Model of an ion on its carrier and first blue sideband with a Stark term and a Kerr term: second level of a sector

A doublet (σz = ±1, σ₊ = σ₋† = |↑⟩⟨↓|) couples to an untruncated oscillator a. In units of a's quantum,
H = a†a + 2.5σz − 0.1σz a†a + 0.05a†²a² + 0.5(σ₊ + σ₋) + 0.4(a†σ₊ + aσ₋).
Enclose the second-lowest eigenvalue E among the states that H connects to |0,↑⟩ (no quanta).

Bounds are rounded outwards (lower ones down, upper ones up). Gaps and percentage errors come from the printed numbers.

aσ₋ annihilates |0,↑⟩, and σ₋ and a†σ₊ alternately generate |0,↑⟩, |0,↓⟩, |1,↑⟩, |1,↓⟩, |2,↑⟩, …. In this chain d(n) = ⟨n|H|n⟩ and β(n) = ⟨n−1|H|n⟩², counting sites from 0.
|j,↑⟩: d(2j) = j + 2.5 − 0.1j + 0.05j(j−1) = 0.05j² + 0.85j + 2.5, β(2j) = 0.16j.
|j,↓⟩: d(2j+1) = j − 2.5 + 0.1j + 0.05j(j−1) = 0.05j² + 1.05j − 2.5, β(2j+1) = 0.25.
Thus d = 2.5, −2.5, 3.4, −1.4, 4.4, −0.2, 5.5, 1.1, … and β = 0, 0.25, 0.16, 0.25, 0.32, 0.25, 0.48, 0.25, ….

For any weight q > 0, a link can lower the energy by at most qψ(n)² + (β/q)ψ(n−1)², by a completed square. So H ≥ diag R, with R(n) = d(n) − q(n) − β(n+1)/q(n+1) and q(0) = 0. For the tail, q(2j) = j and q(2j+1) = 1 give
R(2j) = 0.05j² + 0.85j + 2.5 − j − 0.25 = 0.05j² − 0.15j + 2.25,
R(2j+1) = 0.05j² + 1.05j − 2.5 − 1 − 0.16 = 0.05j² + 1.05j − 3.66.
Beyond site 5, R(n) ≥ R(7) = −0.06 ≥ x = −1.507, so there the pivots of H − x, eliminated inwards by p(n) = d(n) − x − β(n+1)/p(n+1), are at least q(n). From q(6) = 3, rounding down:
p(5): 1.307 − 0.48/3 → 1.147
p(4): 5.907 − 0.25/1.147 → 5.689
p(3): 0.107 − 0.32/5.689 → 0.05
p(2): 4.907 − 0.25/0.05 → −0.093
p(1): −0.993 + 0.16/0.093 → 0.727
p(0): 4.007 − 0.25/0.727 → 3.663
With one negative pivot, Sylvester's law of inertia allows at most one level below x, so E ≥ −1.507.

Cutting the chain after site 5 can only raise each level (Ritz). At x = −1.505, rounding up:
p(5): 1.305 → 1.305
p(4): 5.905 − 0.25/1.305 → 5.714
p(3): 0.105 − 0.32/5.714 → 0.049
p(2): 4.905 − 0.25/0.049 → −0.197
p(1): −0.995 + 0.16/0.197 → −0.182
p(0): 4.005 + 0.25/0.182 → 5.379
Two are negative, so E < −1.505.

Likewise, with more digits and enough sites to converge, for levels 1 to 3:
level | uncoupled | lower | upper
1 | −2.5 | −2.5771 | −2.5770
2 | −1.4 | −1.5056 | −1.5055
3 | −0.2 | −0.3348 | −0.3347
Levels 1 and 2 stay at least 1.07 apart.

Levels 1 to 3 have the mean spacing D ≈ 1.12. Each row is a separate certificate, whose pivots keep more digits than the worked ones.
last site kept | lower (pivots) | upper (chain cut there) | gap/D | time
1 | −2.56 (tail) | 2.55 | 4.6 | 3 ms
2 | −2.56 (tail) | 2.55 | 4.6 | 3 ms
3 | −1.61 | −1.45 | 0.14 | 3 ms
4 | −1.5061 | −1.5036 | 0.0022 | 3 ms
6 | −1.5055475 | −1.5055435 | 3.6e-6 | 2 ms
7 | −1.505545099 | −1.505544998 | 9.0e-8 | 2 ms
(tail): set by the least R further out.

The uncertified eigenvector's largest weight is 98% on |1,↓⟩, with ⟨a†a⟩ ≈ 1.01 and ⟨σz⟩ ≈ −0.962. Second-order perturbation theory about site 3 gives −1.4 − 0.25/4.8 − 0.32/5.8 ≈ −1.50726, which is too low by 0.15% of D.